Lattice gas on a chain with the infinite-range repulsion 1296/r⁴, altered at short range

Each site of an infinite chain holds at most one classical particle, and every pair at distance r costs V(r) = 1296/r⁴, except that V(1) = 81. Bound the least energy per site, E₀, over all configurations of density θ = 2/9, 1/4, 2/7 or 3/8.

Bounds, including those on the terms of a sum, are rounded outwards (lower ones down, upper ones up). Gaps come from the printed bounds.

Number the particles along the chain. The distance from one to its k-th successor is an integer with mean k/θ. If a potential U is convex, Jensen's inequality says that it costs least when that distance takes only the two nearest integers. Summing over k gives Hubbard's lower bound.

Here V = 81, 81, 16, 81/16, 2.0736, 1, … is not convex, as its second difference is −65 at r = 2. The greatest convex U below V differs from it in U(2) = 97/2.

Another bound treats distances below R exactly, by a linear program over the frequencies of R-site windows. The positive tail can be dropped, or kept as a convex potential by extending it linearly inwards. For R = 2 the extension is 146 at r = 1, which leaves −65 for the windows. Hubbard's bound on the convex part is then added to theirs.

At θ = 2/9, k = 1 to 2 cost at least (U(4) + U(5))/2 = 3.56805 and U(9) ≥ 0.19753 per particle. Each further 2 in k adds 9 to the distances, and all those terms add at least 0.06321. The sum, times θ, gives E₀ ≥ 0.85084. Particles at ⌊k/θ⌋ repeat 100010000 and have just these distances, at all of which U = V, so they are a ground state, and the same series, rounded up, gives E₀ ≤ 0.85085.

At θ = 1/4, k = 1 costs at least U(4) = 5.0625 per particle. Each further step in k adds 4 to the distances, and all those terms add at least 0.4167. The sum, times θ, gives E₀ ≥ 1.3698. Particles at ⌊k/θ⌋ repeat 1000 and have just these distances, at all of which U = V, so they are a ground state, and the same series, rounded up, gives E₀ ≤ 1.3699.

At θ = 2/7, k = 1 to 2 cost at least (U(3) + U(4))/2 ≥ 10.5312 and U(7) ≥ 0.5397 per particle. Each further 2 in k adds 7 to the distances, and all those terms add at least 0.1737. The sum, times θ, gives E₀ ≥ 3.2127. Particles at ⌊k/θ⌋ repeat 1001000 and have just these distances, at all of which U = V, so they are a ground state, and the same series, rounded up, gives E₀ ≤ 3.2128.

At θ = 3/8, k = 1 to 3 cost at least (U(2) + 2U(3))/3 ≥ 26.8333, (2U(5) + U(6))/3 ≥ 1.7157 and U(8) ≥ 0.3164 per particle. Each further 3 in k adds 8 to the distances, and all those terms add at least 0.1943. The sum, times θ, gives E₀ ≥ 10.897. The most even pattern, 10100100 repeated, has E ≤ 14.960. Repeating 1100100100100100 does better, with E ≤ 11.159. So Hubbard's bound leaves a gap of 2.3% of that energy. The table gives the lower bounds from windows, with their gaps.

R | tail dropped | tail kept
2 | 0 (100%) | −9.416 (184%)
6 | 10.695 (4.2%) | 11.136 (0.21%)
8 | 11.046 (1.0%) | 11.156 (0.027%)
10 | 11.083 (0.68%) | 11.156 (0.027%)

So 11.156 ≤ E₀ ≤ 11.159.

The linear programs took 0.2 s.